Josephson-coupled rotors on a graph of six sites and six bonds

Each site has an angle θᵢ of period 2π, with Lᵢ = −i∂/∂θᵢ and θᵢⱼ = θᵢ − θⱼ. Enclose the lowest eigenvalue E₀ of
  (a) H = L₁² + L₂² + L₃² + L₄² + 3L₅² + 3L₆² − 40 cos θ₁₂ − 40 cos θ₂₃ − 16 cos θ₂₄ − 40 cos θ₂₅ − 60 cos θ₄₆ − 60 cos θ₅₆
  (b) H = L₁² + L₂² + L₃² + L₄² + L₅² + L₆² − 60 cos θ₁₂ − 60 cos θ₂₃ − 40 cos θ₂₄ − 40 cos θ₂₅ − 60 cos θ₄₆ − 60 cos θ₅₆
  (c) H = L₁² + 2L₂² + L₃² + 2L₄² + 2L₅² + L₆² − 16 cos θ₁₂ − 16 cos θ₂₃ − 16 cos θ₂₄ − 16 cos θ₂₅ − 40 cos θ₄₆ − 40 cos θ₅₆
  (d) H = 3L₁² + 3L₂² + 3L₃² + 2L₄² + 2L₅² + L₆² − 40 cos θ₁₂ − 40 cos θ₂₃ − 16 cos θ₂₄ − 16 cos θ₂₅ − 40 cos θ₄₆ − 40 cos θ₅₆

Bounds are rounded outwards (lower ones down, upper ones up). Percentages come from the rounded numbers as printed.

(a) For positive ψ, the least value of Hψ/ψ is a lower bound (Barta). Take ln ψ = 2 cos θ₁₂ + 2 cos θ₂₃ + (1/2) cos θ₂₄ + (3/2) cos θ₂₅ + 2 cos θ₄₆ + (3/2) cos θ₅₆. With aᵢⱼ for its coefficients and sᵢ = Σⱼ aᵢⱼ, Lᵢ²ψ/ψ = Σⱼ aᵢⱼ cos θᵢⱼ − (Σⱼ aᵢⱼ sin θᵢⱼ)², and by Cauchy–Schwarz the square is at most sᵢΣⱼ aᵢⱼ sin²θᵢⱼ. The sites have s = 2, 6, 2, 5/2, 3, 7/2. For H = Σ CᵢLᵢ² − Σ Jᵢⱼ cos θᵢⱼ, a bond with cosine c then contributes at least −aᵢⱼ(Cᵢsᵢ + Cⱼsⱼ)(1 − c²) − [Jᵢⱼ − aᵢⱼ(Cᵢ + Cⱼ)]c:
  1–2, 2–3: −16(1 − c²) − 36c ≥ −36, at c = 1
  2–4: −(17/4)(1 − c²) − 15c ≥ −15, at c = 1
  2–5: −(45/2)(1 − c²) − 34c ≥ −3181/90, at c = 34/45
  4–6: −26(1 − c²) − 52c ≥ −52, at c = 1
  5–6: −(117/4)(1 − c²) − 51c ≥ −2677/52, at c = 34/39
Adding the minima, E₀ ≥ −225.8253.

For an upper bound, take cos¹²(θ₁₂/2) cos¹²(θ₂₃/2) cos¹⁰(θ₂₅/2) cos¹²(θ₄₆/2) cos⁸(θ₅₆/2). These bonds form a tree, so their angles are independent. A power n has ⟨cos θ⟩ = n/(n + 1), and adds n²/(8n − 4) to ⟨L²⟩ at each end. A bond outside the tree has the product of these means along its path, as the sines average to 0. So ⟨H⟩ = 2·(36/23) + 2·(36/23) + 4·(25/19) + 4·(36/23) + 6·(16/15) − 40·(12/13) − 40·(12/13) − 16·(10/11)·(8/9)·(12/13) − 40·(10/11) − 60·(12/13) − 60·(8/9) ≤ −206.6775.

Hence −225.8253 ≤ E₀ ≤ −206.6775, a gap of 39% of the trial energy's height above the classical minimum (256 − 206.6775 = 49.3225).

(b) Take ln ψ = (5/2) cos θ₁₂ + (5/2) cos θ₂₃ + (3/2) cos θ₂₄ + (3/2) cos θ₂₅ + 3 cos θ₄₆ + 3 cos θ₅₆. The sites have s = 5/2, 8, 5/2, 9/2, 9/2, 6. The bonds give
  1–2, 2–3: −(105/4)(1 − c²) − 55c ≥ −55, at c = 1
  2–4, 2–5: −(75/4)(1 − c²) − 37c ≥ −11101/300, at c = 74/75
  4–6, 5–6: −(63/2)(1 − c²) − 54c ≥ −765/14, at c = 6/7
Adding the minima, E₀ ≥ −293.2924.

For an upper bound, take cos¹⁴(θ₁₂/2) cos¹⁴(θ₂₃/2) cos¹⁶(θ₂₄/2) cos¹⁸(θ₄₆/2) cos¹⁸(θ₅₆/2). So ⟨H⟩ = 2·(49/27) + 2·(49/27) + 2·(64/31) + 2·(81/35) + 2·(81/35) − 60·(14/15) − 60·(14/15) − 40·(16/17) − 40·(16/17)·(18/19)·(18/19) − 60·(18/19) − 60·(18/19) ≤ −276.4743.

Hence −293.2924 ≤ E₀ ≤ −276.4743, a gap of 39% of the trial energy's height above the classical minimum (320 − 276.4743 = 43.5257).

(c) Take ln ψ = cos θ₁₂ + cos θ₂₃ + (1/2) cos θ₂₄ + (1/2) cos θ₂₅ + 2 cos θ₄₆ + 2 cos θ₅₆. The sites have s = 1, 3, 1, 5/2, 5/2, 4. The bonds give
  1–2, 2–3: −7(1 − c²) − 13c ≥ −365/28, at c = 13/14
  2–4, 2–5: −(11/2)(1 − c²) − 14c ≥ −14, at c = 1
  4–6, 5–6: −18(1 − c²) − 34c ≥ −613/18, at c = 17/18
Adding the minima, E₀ ≥ −122.1826.

For an upper bound, take cos⁶(θ₁₂/2) cos⁶(θ₂₃/2) cos⁶(θ₂₄/2) cos¹⁰(θ₄₆/2) cos¹⁰(θ₅₆/2). So ⟨H⟩ = 3·(9/11) + 3·(9/11) + 4·(9/11) + 3·(25/19) + 3·(25/19) − 16·(6/7) − 16·(6/7) − 16·(6/7) − 16·(6/7)·(10/11)·(10/11) − 40·(10/11) − 40·(10/11) ≤ −109.1276.

Hence −122.1826 ≤ E₀ ≤ −109.1276, a gap of 37% of the trial energy's height above the classical minimum (144 − 109.1276 = 34.8724).

(d) Take ln ψ = cos θ₁₂ + (3/2) cos θ₂₃ + (1/2) cos θ₂₄ + (1/2) cos θ₂₅ + 2 cos θ₄₆ + 2 cos θ₅₆. The sites have s = 1, 7/2, 3/2, 5/2, 5/2, 4. The bonds give
  1–2: −(27/2)(1 − c²) − 34c ≥ −34, at c = 1
  2–3: −(45/2)(1 − c²) − 31c ≥ −1493/45, at c = 31/45
  2–4, 2–5: −(31/4)(1 − c²) − (27/2)c ≥ −845/62, at c = 27/31
  4–6, 5–6: −18(1 − c²) − 34c ≥ −613/18, at c = 17/18
Adding the minima, E₀ ≥ −162.5470.

For an upper bound, take cos⁶(θ₁₂/2) cos⁶(θ₂₃/2) cos⁶(θ₂₄/2) cos¹⁰(θ₄₆/2) cos¹⁰(θ₅₆/2). So ⟨H⟩ = 6·(9/11) + 6·(9/11) + 5·(9/11) + 3·(25/19) + 3·(25/19) − 40·(6/7) − 40·(6/7) − 16·(6/7) − 16·(6/7)·(10/11)·(10/11) − 40·(10/11) − 40·(10/11) ≤ −144.5432.

Hence −162.5470 ≤ E₀ ≤ −144.5432, a gap of 38% of the trial energy's height above the classical minimum (192 − 144.5432 = 47.4568).